What an optimal P, Q and G certificate looks like

Example 1: GaB⁺ at 2.18 Å (doublet), in cc-pVTZ

GaB⁺, with its nuclei 2.18 Å apart along z. We keep 5 electrons in 58 localized ROHF/cc-pVTZ orbitals of the doublet, and freeze 30 core electrons. Filled in Hartree–Fock: 1 = s(Ga), 2 = σ(Ga–B). Half filled: 3 = px(B). Empty: 4 = py(Ga), 5 = px(Ga), 6 = σ*(Ga–B), 7 = py(B), 8 = pz(B). Outer (empty, and beyond the valence shells): 9–33 = s, s′, px, py, pz, px′, py′, pz′, dxy, dyz, dz², dxz, dx²−y², dxy′, dyz′, dz²′, dxz′, dx²−y²′, f−3, f−2, f−1, f+0, f+1, f+2, f+3 on Ga; 34–58 = s, s′, px, py, pz, px′, py′, pz′, dxy, dyz, dz², dxz, dx²−y², dxy′, dyz′, dz²′, dxz′, dx²−y²′, f−3, f−2, f−1, f+0, f+1, f+2, f+3 on B.

H is the Hamiltonian in these orbitals, defined by its integrals rounded to doubles, and E₀ is its lowest doublet energy, in this finite basis and not the continuum. Energies are in millihartree, measured from the Hartree–Fock energy, rounded to −1947.56732 hartree. Hartree–Fock means the solution that our iterations reach, which need not be the lowest. Bounds are proved, rounding errors included, and other numbers are only computed. The bounds are rounded outwards, and the windows between them come from the printed numbers. A solve can stop short of its optimum, usually by under 0.1 millihartree, so two solves of the same program can differ slightly.

A lower bound L comes from a semidefinite program that writes H − L as a sum of squares, plus terms that vanish at this electron number and spin. The P, Q and G conditions supply the squares O†O in which O is a sum of terms a_p a_q (P), of terms a†_p a†_q (Q), or of terms a†_p a_q and a constant (G). We take the state with S_z = S.

An upper bound comes from a trial state, for which we try two or more choices of orbitals and starting point, suggested by a rough solve of a larger program that also has squares of cubic operators, and keep the most promising. Apart from the bound, we compute the state's second-order perturbation correction, from a random sample of its terms if there are too many to sum.

A selected-CI trial state of about 940,000 determinants in natural orbitals gives E₀ ≤ −130.2, and second-order perturbation theory would lower its energy by less than 0.01. P, Q and G give E₀ ≥ −151.7, so the window between the bounds is 21.5 wide.

Each condition splits into blocks by the spin of O. Orbitals are numbered as above, with their spins. Every term of G has its Hartree–Fock mean subtracted. A block's weight is the sum of its squared coefficients, its rank counts its orthogonal squares that weigh over 1 millihartree, and its slack is the mean of its squares in the trial state. The slacks add up to the window, apart from rounding.
block | rank | weight | slack
same-spin P | 2971 | 370000 | 2.61
opposite-spin P | 3071 | 460000 | 4.22
same-spin Q | 0 | under 1 | 0.00
opposite-spin Q | 2 | 110 | 1.17
spin-conserving G | 484 | 88000 | 10.12
spin-flip G | 453 | 34000 | 3.29

Let Z be a block's Gram matrix, so that its squares sum to Σ Z_AB A†B over its terms A and B. A term's weight is Z_AA. Completing the square on A splits off Z_AA O†O, with O = Σ_B (Z_AB/Z_AA) B. The bound is tight only if O nearly annihilates the ground state. If Hartree–Fock dominates that state, O is built mostly of terms that annihilate Hartree–Fock, and uses the other terms X to cancel what correlation leaves. If X is nearly orthogonal to the rest of those, its best coefficient is about −Σ_B c_B ⟨X†B⟩/⟨X†X⟩, where the c_B are the coefficients of the terms that annihilate Hartree–Fock. Below, means are in the trial state, in thousandths.

Same-spin P. Here are some of its heaviest terms.
term | orbitals | weight
a35↓ a2↓ | outer s′(B) and σ(Ga–B) | 1800
a35↑ a2↑ | outer s′(B) and σ(Ga–B) | 1400
a47↓ a2↓ | outer dxy′(B) and σ(Ga–B) | 910
a14↓ a1↓ | outer px′(Ga) and s(Ga) | 850
a15↓ a1↓ | outer py′(Ga) and s(Ga) | 830
a52↓ a2↓ | outer f−3(B) and σ(Ga–B) | 790
a27↓ a1↓ | outer f−3(Ga) and s(Ga) | 670
a53↓ a2↓ | outer f−2(B) and σ(Ga–B) | 620

Complete the square on a35↓ a2↓. Its largest terms are these.
term B | orbitals | coefficient | ⟨B†B⟩
a35↓ a2↓ | outer s′(B) and σ(Ga–B) | 1.00 | 0.016
a41↓ a2↓ | outer pz′(B) and σ(Ga–B) | −0.14 | 0.034
a19↓ a2↓ | outer dz²(Ga) and σ(Ga–B) | 0.14 | 0.26
a24↓ a2↓ | outer dz²′(Ga) and σ(Ga–B) | 0.11 | 0.10
a13↓ a2↓ | outer pz(Ga) and σ(Ga–B) | 0.11 | 1.1
a16↓ a2↓ | outer pz′(Ga) and σ(Ga–B) | −0.09 | 0.082
With only the terms that annihilate Hartree–Fock, ⟨O†O⟩ would be 0.00. With all its terms it is 0.00.

Complete the square on a47↓ a2↓. Its largest terms are these.
term B | orbitals | coefficient | ⟨B†B⟩
a47↓ a2↓ | outer dxy′(B) and σ(Ga–B) | 1.00 | 0.0019
a42↓ a2↓ | outer dxy(B) and σ(Ga–B) | −0.22 | 0.016
a53↓ a1↓ | outer f−2(B) and s(Ga) | −0.08 | 0.035
a22↓ a2↓ | outer dxy′(Ga) and σ(Ga–B) | −0.07 | 0.099
a47↓ a1↓ | outer dxy′(B) and s(Ga) | −0.05 | 0.016
With only the terms that annihilate Hartree–Fock, ⟨O†O⟩ would be 0.00. With all its terms it is 0.00.

Opposite-spin P. Here are some of its heaviest terms.
term | orbitals | weight
a35↑ a2↓ | outer s′(B) and σ(Ga–B) | 770
a58↑ a2↓ | outer f+3(B) and σ(Ga–B) | 720
a53↑ a2↓ | outer f−2(B) and σ(Ga–B) | 680
a35↑ a35↓ | outer s′(B) | 640
a56↑ a2↓ | outer f+1(B) and σ(Ga–B) | 630
a54↑ a2↓ | outer f−1(B) and σ(Ga–B) | 630
a55↑ a2↓ | outer f+0(B) and σ(Ga–B) | 600
a2↑ a35↓ | σ(Ga–B) and outer s′(B) | 570

Complete the square on a35↑ a2↓. The largest term of O that doesn't annihilate Hartree–Fock is X = a2↑ a2↓, for σ(Ga–B), with ⟨X†X⟩ = 900. The largest that do are these.
term B | orbitals | coefficient | ⟨B†B⟩ | ⟨X†B⟩
a35↑ a2↓ | outer s′(B) and σ(Ga–B) | 1.00 | 0.096 | 1
a2↑ a35↓ | σ(Ga–B) and outer s′(B) | −0.82 | 0.13 | 1
a41↑ a2↓ | outer pz′(B) and σ(Ga–B) | −0.14 | 0.069 | −2
a19↑ a2↓ | outer dz²(Ga) and σ(Ga–B) | 0.14 | 0.39 | −7
a2↑ a41↓ | σ(Ga–B) and outer pz′(B) | 0.12 | 0.096 | −2
a24↑ a2↓ | outer dz²′(Ga) and σ(Ga–B) | 0.12 | 0.24 | −5
These suggest −(1.00·1 − 0.82·1 + 0.14·2 − 0.14·7 − 0.12·2 − 0.12·5)/900 = 0.002 for the coefficient of X, and the certificate has −0.005.
With only the terms that annihilate Hartree–Fock, ⟨O†O⟩ would be 0.02. With all its terms it is 0.01.

Complete the square on a53↑ a2↓. Its largest terms are these.
term B | orbitals | coefficient | ⟨B†B⟩
a53↑ a2↓ | outer f−2(B) and σ(Ga–B) | 1.00 | 0.052
a3↑ a43↓ | px(B) and outer dyz(B) | −0.18 | 0.67
a3↑ a48↓ | px(B) and outer dyz′(B) | 0.18 | 0.025
a7↑ a45↓ | py(B) and outer dxz(B) | −0.17 | 0.0052
a7↑ a50↓ | py(B) and outer dxz′(B) | 0.17 | under 0.001
With only the terms that annihilate Hartree–Fock, ⟨O†O⟩ would be 0.01. With all its terms it is 0.01.

Opposite-spin Q. Here are some of its heaviest terms.
term | orbitals | weight
a†2↑ a†2↓ | σ(Ga–B) | 66
a†1↑ a†1↓ | s(Ga) | 33

Complete the square on a†2↑ a†2↓. The largest term of O that doesn't annihilate Hartree–Fock is X = a†8↑ a†8↓, for pz(B), with ⟨X†X⟩ = 923. The largest that do are these.
term B | orbitals | coefficient | ⟨B†B⟩ | ⟨X†B⟩
a†2↑ a†2↓ | σ(Ga–B) | 1.00 | 47.5 | −116
a†1↑ a†1↓ | s(Ga) | 0.20 | 41.9 | −53
a†3↑ a†3↓ | px(B) | 0.17 | 51.9 | 0
a†8↑ a†1↓ | pz(B) and s(Ga) | −0.10 | 60.1 | 47
a†2↑ a†1↓ | σ(Ga–B) and s(Ga) | −0.09 | 12.5 | 39
a†6↑ a†1↓ | σ*(Ga–B) and s(Ga) | 0.09 | 57.1 | −4
These suggest −(−1.00·116 − 0.20·53 − 0.10·47 − 0.09·39 − 0.09·4)/923 = 0.146 for the coefficient of X, and the certificate has 0.179.
With only the terms that annihilate Hartree–Fock, ⟨O†O⟩ would be 61.0. With all its terms it is 12.6.

Spin-conserving G. Here are some of its heaviest terms.
term | orbitals | weight
a†2↓ a35↓ | outer s′(B) → σ(Ga–B) | 1700
a†2↑ a35↑ | outer s′(B) → σ(Ga–B) | 1300
a†2↓ a51↓ | outer dx²−y²′(B) → σ(Ga–B) | 860
a†1↓ a14↓ | outer px′(Ga) → s(Ga) | 830
a†1↓ a15↓ | outer py′(Ga) → s(Ga) | 800
a†2↓ a52↓ | outer f−3(B) → σ(Ga–B) | 750
a†1↓ a27↓ | outer f−3(Ga) → s(Ga) | 640
a†2↓ a57↓ | outer f+2(B) → σ(Ga–B) | 570

Complete the square on a†2↓ a35↓. The largest term of O that doesn't annihilate Hartree–Fock is X = a†36↑ a3↑, for px(B) → outer px(B), with ⟨X†X⟩ = 940. The largest that do are these.
term B | orbitals | coefficient | ⟨B†B⟩ | ⟨X†B⟩
a†2↓ a35↓ | outer s′(B) → σ(Ga–B) | 1.00 | 0.20 | −6
a†2↑ a35↑ | outer s′(B) → σ(Ga–B) | 0.45 | 0.17 | −4
a†2↓ a41↓ | outer pz′(B) → σ(Ga–B) | −0.15 | 0.16 | 0
a†2↓ a19↓ | outer dz²(Ga) → σ(Ga–B) | 0.14 | 0.39 | 3
a†7↑ a40↑ | outer py′(B) → py(B) | 0.13 | 0.14 | 0
a†3↑ a39↑ | outer px′(B) → px(B) | 0.13 | 0.18 | 0
a†2↓ a24↓ | outer dz²′(Ga) → σ(Ga–B) | 0.12 | 0.26 | 5
These suggest −(−1.00·6 − 0.45·4 + 0.14·3 + 0.12·5)/940 = 0.007 for the coefficient of X, and the certificate has 0.010.
With only the terms that annihilate Hartree–Fock, ⟨O†O⟩ would be 0.42. With all its terms it is 0.02.

Complete the square on a†2↓ a52↓. Its largest terms are these.
term B | orbitals | coefficient | ⟨B†B⟩
a†2↓ a52↓ | outer f−3(B) → σ(Ga–B) | 1.00 | 0.020
a†2↑ a52↑ | outer f−3(B) → σ(Ga–B) | −0.15 | 0.038
a†7↑ a51↑ | outer dx²−y²′(B) → py(B) | 0.08 | 0.067
a†3↑ a47↑ | outer dxy′(B) → px(B) | 0.07 | 0.060
a†7↓ a51↓ | outer dx²−y²′(B) → py(B) | 0.07 | 0.024
a†34↓ a52↓ | outer f−3(B) → outer s(B) | 0.07 | 0.020
a†3↓ a47↓ | outer dxy′(B) → px(B) | 0.06 | 0.020
With only the terms that annihilate Hartree–Fock, ⟨O†O⟩ would be 0.03. With all its terms it is 0.01.

Spin-flip G. Here are some of its heaviest terms.
term | orbitals | weight
a†2↓ a35↑ | outer s′(B) → σ(Ga–B) | 590
a†2↓ a58↑ | outer f+3(B) → σ(Ga–B) | 530
a†2↓ a53↑ | outer f−2(B) → σ(Ga–B) | 510
a†2↓ a56↑ | outer f+1(B) → σ(Ga–B) | 490
a†2↓ a54↑ | outer f−1(B) → σ(Ga–B) | 490
a†2↓ a55↑ | outer f+0(B) → σ(Ga–B) | 450
a†1↓ a14↑ | outer px′(Ga) → s(Ga) | 410
a†2↑ a35↓ | outer s′(B) → σ(Ga–B) | 400

Complete the square on a†2↓ a35↑. Its largest terms are these.
term B | orbitals | coefficient | ⟨B†B⟩
a†2↓ a35↑ | outer s′(B) → σ(Ga–B) | 1.00 | 0.097
a†2↓ a41↑ | outer pz′(B) → σ(Ga–B) | −0.18 | 0.11
a†2↓ a19↑ | outer dz²(Ga) → σ(Ga–B) | 0.18 | 0.29
a†2↓ a24↑ | outer dz²′(Ga) → σ(Ga–B) | 0.16 | 0.13
a†2↓ a30↑ | outer f+0(Ga) → σ(Ga–B) | 0.12 | 0.10
With only the terms that annihilate Hartree–Fock, ⟨O†O⟩ would be 0.05. With all its terms it is 0.01.

Complete the square on a†1↓ a14↑. Its largest terms are these.
term B | orbitals | coefficient | ⟨B†B⟩
a†1↓ a14↑ | outer px′(Ga) → s(Ga) | 1.00 | 0.10
a†1↓ a11↑ | outer px(Ga) → s(Ga) | 0.30 | 1.2
a†2↓ a20↑ | outer dxz(Ga) → σ(Ga–B) | 0.13 | 0.47
a†2↓ a25↑ | outer dxz′(Ga) → σ(Ga–B) | −0.09 | 0.57
a†2↓ a56↑ | outer f+1(B) → σ(Ga–B) | −0.08 | 0.13
a†2↓ a50↑ | outer dxz′(B) → σ(Ga–B) | 0.07 | 0.054
With only the terms that annihilate Hartree–Fock, ⟨O†O⟩ would be 0.02. With all its terms it is 0.00.

Example 2: GaGe at 3.05 Å (quartet), in aug-cc-pVDZ

The definitions and methods carry over from above, with every symbol now referring to this example.

GaGe, with its nuclei 3.05 Å apart along z. We keep 7 electrons in 44 localized ROHF/aug-cc-pVDZ orbitals of the quartet, and freeze 56 core electrons. Filled in Hartree–Fock: 1 = s(Ga), 2 = s(Ge). Half filled: 3 = σ(Ga–Ge), 4 = px(Ge), 5 = py(Ge). Empty: 6 = px(Ga), 7 = py(Ga), 8 = σ*(Ga–Ge). Outer (empty, and beyond the valence shells): 9–26 = s, s′, px, py, pz, px′, py′, pz′, dxy, dyz, dz², dxz, dx²−y², dxy′, dyz′, dz²′, dxz′, dx²−y²′ on Ga; 27–44 = s, s′, px, py, pz, px′, py′, pz′, dxy, dyz, dz², dxz, dx²−y², dxy′, dyz′, dz²′, dxz′, dx²−y²′ on Ge.

H is the Hamiltonian in these orbitals, defined by its integrals rounded to doubles, and E₀ is its lowest quartet energy, in this finite basis and not the continuum. Energies are in millihartree, measured from the Hartree–Fock energy, rounded to −3998.52341 hartree.

A selected-CI trial state of about 1 million determinants in natural orbitals gives E₀ ≤ −127.0, and second-order perturbation theory would lower its energy by 0.10. P, Q and G give E₀ ≥ −143.8, so the window between the bounds is 16.8 wide.

block | rank | weight | slack
same-spin P | 1510 | 71000 | 2.57
opposite-spin P | 1545 | 84000 | 2.73
same-spin Q | 0 | under 1 | 0.00
opposite-spin Q | 2 | 210 | 0.68
spin-conserving G | 330 | 28000 | 8.91
spin-flip G | 329 | 12000 | 1.82

Same-spin P. Here are some of its heaviest terms.
term | orbitals | weight
a39↓ a2↓ | outer dx²−y²(Ge) and s(Ge) | 430
a36↓ a2↓ | outer dyz(Ge) and s(Ge) | 400
a37↓ a2↓ | outer dz²(Ge) and s(Ge) | 340
a29↓ a2↓ | outer px(Ge) and s(Ge) | 300
a31↓ a2↓ | outer pz(Ge) and s(Ge) | 290
a17↓ a1↓ | outer dxy(Ga) and s(Ga) | 270
a21↓ a1↓ | outer dx²−y²(Ga) and s(Ga) | 270
a11↓ a1↓ | outer px(Ga) and s(Ga) | 230

Complete the square on a39↓ a2↓. Its largest terms are these.
term B | orbitals | coefficient | ⟨B†B⟩
a39↓ a2↓ | outer dx²−y²(Ge) and s(Ge) | 1.00 | 0.0050
a39↓ a1↓ | outer dx²−y²(Ge) and s(Ga) | −0.07 | 0.60
a30↓ a5↓ | outer py(Ge) and py(Ge) | 0.07 | 0.0014
a29↓ a4↓ | outer px(Ge) and px(Ge) | −0.07 | 0.0014
a44↓ a2↓ | outer dx²−y²′(Ge) and s(Ge) | 0.06 | 0.011
a39↓ a8↓ | outer dx²−y²(Ge) and σ*(Ga–Ge) | 0.03 | 0.0037
With only the terms that annihilate Hartree–Fock, ⟨O†O⟩ would be 0.00. With all its terms it is 0.00.

Complete the square on a11↓ a1↓. Its largest terms are these.
term B | orbitals | coefficient | ⟨B†B⟩
a11↓ a1↓ | outer px(Ga) and s(Ga) | 1.00 | 0.034
a9↓ a6↓ | outer s(Ga) and px(Ga) | 0.09 | 0.0047
a11↓ a3↓ | outer px(Ga) and σ(Ga–Ge) | 0.09 | 0.016
a6↓ a1↓ | px(Ga) and s(Ga) | −0.06 | 1.0
a19↓ a6↓ | outer dz²(Ga) and px(Ga) | 0.05 | 0.0019
With only the terms that annihilate Hartree–Fock, ⟨O†O⟩ would be 0.01. With all its terms it is 0.01.

Opposite-spin P. Here are some of its heaviest terms.
term | orbitals | weight
a35↑ a2↓ | outer dxy(Ge) and s(Ge) | 210
a36↑ a2↓ | outer dyz(Ge) and s(Ge) | 210
a17↑ a1↓ | outer dxy(Ga) and s(Ga) | 190
a21↑ a1↓ | outer dx²−y²(Ga) and s(Ga) | 190
a37↑ a2↓ | outer dz²(Ge) and s(Ge) | 180
a17↑ a17↓ | outer dxy(Ga) | 160
a21↑ a21↓ | outer dx²−y²(Ga) | 160
a19↑ a19↓ | outer dz²(Ga) | 150

Complete the square on a35↑ a2↓. Its largest terms are these.
term B | orbitals | coefficient | ⟨B†B⟩
a35↑ a2↓ | outer dxy(Ge) and s(Ge) | 1.00 | 0.88
a4↑ a30↓ | px(Ge) and outer py(Ge) | 0.33 | 1.1
a5↑ a29↓ | py(Ge) and outer px(Ge) | 0.33 | 1.1
a2↑ a35↓ | s(Ge) and outer dxy(Ge) | −0.16 | 0.35
a4↑ a5↓ | px(Ge) and py(Ge) | −0.11 | 9.4
a5↑ a4↓ | py(Ge) and px(Ge) | −0.11 | 9.4
a2↑ a40↓ | s(Ge) and outer dxy′(Ge) | −0.09 | 0.19
a5↑ a6↓ | py(Ge) and px(Ga) | 0.07 | 13.6
With only the terms that annihilate Hartree–Fock, ⟨O†O⟩ would be 0.04. With all its terms it is 0.04.

Complete the square on a21↑ a21↓. The largest term of O that doesn't annihilate Hartree–Fock is X = a1↑ a1↓, for s(Ga), with ⟨X†X⟩ = 933. The largest that do are these.
term B | orbitals | coefficient | ⟨B†B⟩ | ⟨X†B⟩
a21↑ a21↓ | outer dx²−y²(Ga) | 1.00 | 0.083 | −9
a17↑ a17↓ | outer dxy(Ga) | 0.68 | 0.083 | −9
a26↑ a21↓ | outer dx²−y²′(Ga) and outer dx²−y²(Ga) | 0.28 | 0.042 | −6
a17↑ a22↓ | outer dxy(Ga) and outer dxy′(Ga) | 0.24 | 0.032 | −5
a12↑ a12↓ | outer py(Ga) | 0.23 | 0.19 | −13
a11↑ a11↓ | outer px(Ga) | 0.23 | 0.19 | −13
a21↑ a26↓ | outer dx²−y²(Ga) and outer dx²−y²′(Ga) | 0.20 | 0.032 | −5
a6↑ a11↓ | px(Ga) and outer px(Ga) | −0.18 | 0.78 | 26
These suggest −(−1.00·9 − 0.68·9 − 0.28·6 − 0.24·5 − 0.23·13 − 0.23·13 − 0.20·5 − 0.18·26)/933 = 0.032 for the coefficient of X, and the certificate has 0.114.
With only the terms that annihilate Hartree–Fock, ⟨O†O⟩ would be 9.2. With all its terms it is 0.26.

Opposite-spin Q. Here are some of its heaviest terms.
term | orbitals | weight
a†2↑ a†2↓ | s(Ge) | 120
a†1↑ a†1↓ | s(Ga) | 76

Complete the square on a†2↑ a†2↓. The largest term of O that doesn't annihilate Hartree–Fock is X = a†8↑ a†3↓, for σ*(Ga–Ge) and σ(Ga–Ge), with ⟨X†X⟩ = 939. The largest that do are these.
term B | orbitals | coefficient | ⟨B†B⟩ | ⟨X†B⟩
a†2↑ a†2↓ | s(Ge) | 1.00 | 13.1 | 31
a†3↑ a†2↓ | σ(Ga–Ge) and s(Ge) | −0.12 | 14.5 | −41
a†5↑ a†5↓ | py(Ge) | 0.11 | 55.9 | 0
a†4↑ a†4↓ | px(Ge) | 0.11 | 55.9 | 0
a†3↑ a†3↓ | σ(Ga–Ge) | 0.10 | 47.0 | 33
a†2↑ a†8↓ | s(Ge) and σ*(Ga–Ge) | −0.04 | 16.2 | 0
These suggest −(1.00·31 + 0.12·41 + 0.10·33)/939 = −0.042 for the coefficient of X, and the certificate has −0.058.
With only the terms that annihilate Hartree–Fock, ⟨O†O⟩ would be 13.1. With all its terms it is 2.8.

Spin-conserving G. Here are some of its heaviest terms.
term | orbitals | weight
a†2↓ a39↓ | outer dx²−y²(Ge) → s(Ge) | 460
a†2↓ a36↓ | outer dyz(Ge) → s(Ge) | 420
a†2↓ a37↓ | outer dz²(Ge) → s(Ge) | 360
a†2↓ a30↓ | outer py(Ge) → s(Ge) | 310
a†2↓ a31↓ | outer pz(Ge) → s(Ge) | 300
a†1↓ a17↓ | outer dxy(Ga) → s(Ga) | 260
a†1↓ a21↓ | outer dx²−y²(Ga) → s(Ga) | 260
a†2↓ a28↓ | outer s′(Ge) → s(Ge) | 240

Complete the square on a†2↓ a39↓. The largest term of O that doesn't annihilate Hartree–Fock is X = a†39↑ a2↑, for s(Ge) → outer dx²−y²(Ge), with ⟨X†X⟩ = 979. The largest that do are these.
term B | orbitals | coefficient | ⟨B†B⟩ | ⟨X†B⟩
a†2↓ a39↓ | outer dx²−y²(Ge) → s(Ge) | 1.00 | 0.64 | −13
a†2↓ a44↓ | outer dx²−y²′(Ge) → s(Ge) | 0.08 | 0.31 | −8
a†2↑ a39↑ | outer dx²−y²(Ge) → s(Ge) | 0.06 | 0.49 | 0
a†5↓ a30↓ | outer py(Ge) → py(Ge) | −0.05 | 1.4 | 0
a†4↓ a29↓ | outer px(Ge) → px(Ge) | 0.05 | 1.4 | 0
a†37↓ a39↓ | outer dx²−y²(Ge) → outer dz²(Ge) | 0.04 | 0.64 | 0
a†42↓ a39↓ | outer dx²−y²(Ge) → outer dz²′(Ge) | 0.04 | 0.64 | 0
These suggest −(−1.00·13 − 0.08·8)/979 = 0.014 for the coefficient of X, and the certificate has 0.019.
With only the terms that annihilate Hartree–Fock, ⟨O†O⟩ would be 0.54. With all its terms it is 0.11.

Complete the square on a†2↓ a31↓. The largest term of O that doesn't annihilate Hartree–Fock is X = a†3↓ a2↓, for s(Ge) → σ(Ga–Ge), with ⟨X†X⟩ = 931. The largest that do are these.
term B | orbitals | coefficient | ⟨B†B⟩ | ⟨X†B⟩
a†2↓ a31↓ | outer pz(Ge) → s(Ge) | 1.00 | 0.86 | 0
a†2↑ a31↑ | outer pz(Ge) → s(Ge) | 0.32 | 0.95 | −16
a†5↑ a36↑ | outer dyz(Ge) → py(Ge) | −0.28 | 2.4 | 29
a†4↑ a38↑ | outer dxz(Ge) → px(Ge) | −0.28 | 2.4 | 29
a†3↑ a37↑ | outer dz²(Ge) → σ(Ga–Ge) | 0.27 | 2.6 | −28
a†1↓ a37↓ | outer dz²(Ge) → s(Ga) | 0.18 | 0.15 | 1
These suggest −(−0.32·16 − 0.28·29 − 0.28·29 − 0.27·28 + 0.18·1)/931 = 0.031 for the coefficient of X, and the certificate has 0.031.
With only the terms that annihilate Hartree–Fock, ⟨O†O⟩ would be 4.2. With all its terms it is 0.21.

Spin-flip G. Here are some of its heaviest terms.
term | orbitals | weight
a†2↓ a35↑ | outer dxy(Ge) → s(Ge) | 190
a†2↓ a38↑ | outer dxz(Ge) → s(Ge) | 170
a†2↓ a37↑ | outer dz²(Ge) → s(Ge) | 140
a†2↑ a2↓ | s(Ge) | 140
a†1↓ a21↑ | outer dx²−y²(Ga) → s(Ga) | 110
a†1↓ a17↑ | outer dxy(Ga) → s(Ga) | 110
a†2↓ a31↑ | outer pz(Ge) → s(Ge) | 100
a†1↑ a1↓ | s(Ga) | 95

Complete the square on a†2↓ a35↑. The largest term of O that doesn't annihilate Hartree–Fock is X = a†4↓ a5↑, for py(Ge) → px(Ge), with ⟨X†X⟩ = 930. The largest that do are these.
term B | orbitals | coefficient | ⟨B†B⟩ | ⟨X†B⟩
a†2↓ a35↑ | outer dxy(Ge) → s(Ge) | 1.00 | 3.0 | 30
a†4↓ a30↑ | outer py(Ge) → px(Ge) | 0.08 | 3.8 | −12
a†5↓ a29↑ | outer px(Ge) → py(Ge) | 0.08 | 3.8 | 0
a†29↓ a30↑ | outer py(Ge) → outer px(Ge) | −0.05 | 3.9 | 0
a†30↓ a29↑ | outer px(Ge) → outer py(Ge) | −0.05 | 3.9 | 0
These suggest −(1.00·30 − 0.08·12)/930 = −0.031 for the coefficient of X, and the certificate has −0.037.
With only the terms that annihilate Hartree–Fock, ⟨O†O⟩ would be 3.3. With all its terms it is 0.31.

Complete the square on a†1↑ a1↓. The largest term of O that doesn't annihilate Hartree–Fock is X = a†8↑ a1↓, for s(Ga) → σ*(Ga–Ge), with ⟨X†X⟩ = 907. The largest that do are these.
term B | orbitals | coefficient | ⟨B†B⟩ | ⟨X†B⟩
a†1↑ a1↓ | s(Ga) | 1.00 | 5.5 | 9
a†9↑ a9↓ | outer s(Ga) | 0.61 | 1.5 | 0
a†22↑ a22↓ | outer dxy′(Ga) | −0.26 | 0.22 | 0
a†26↑ a26↓ | outer dx²−y²′(Ga) | −0.25 | 0.22 | 0
a†24↑ a24↓ | outer dz²′(Ga) | −0.25 | 0.65 | 0
a†23↑ a23↓ | outer dyz′(Ga) | −0.24 | 0.51 | 0
These suggest −(1.00·9)/907 = −0.010 for the coefficient of X, and the certificate has −0.027.
With only the terms that annihilate Hartree–Fock, ⟨O†O⟩ would be 2.8. With all its terms it is 2.1.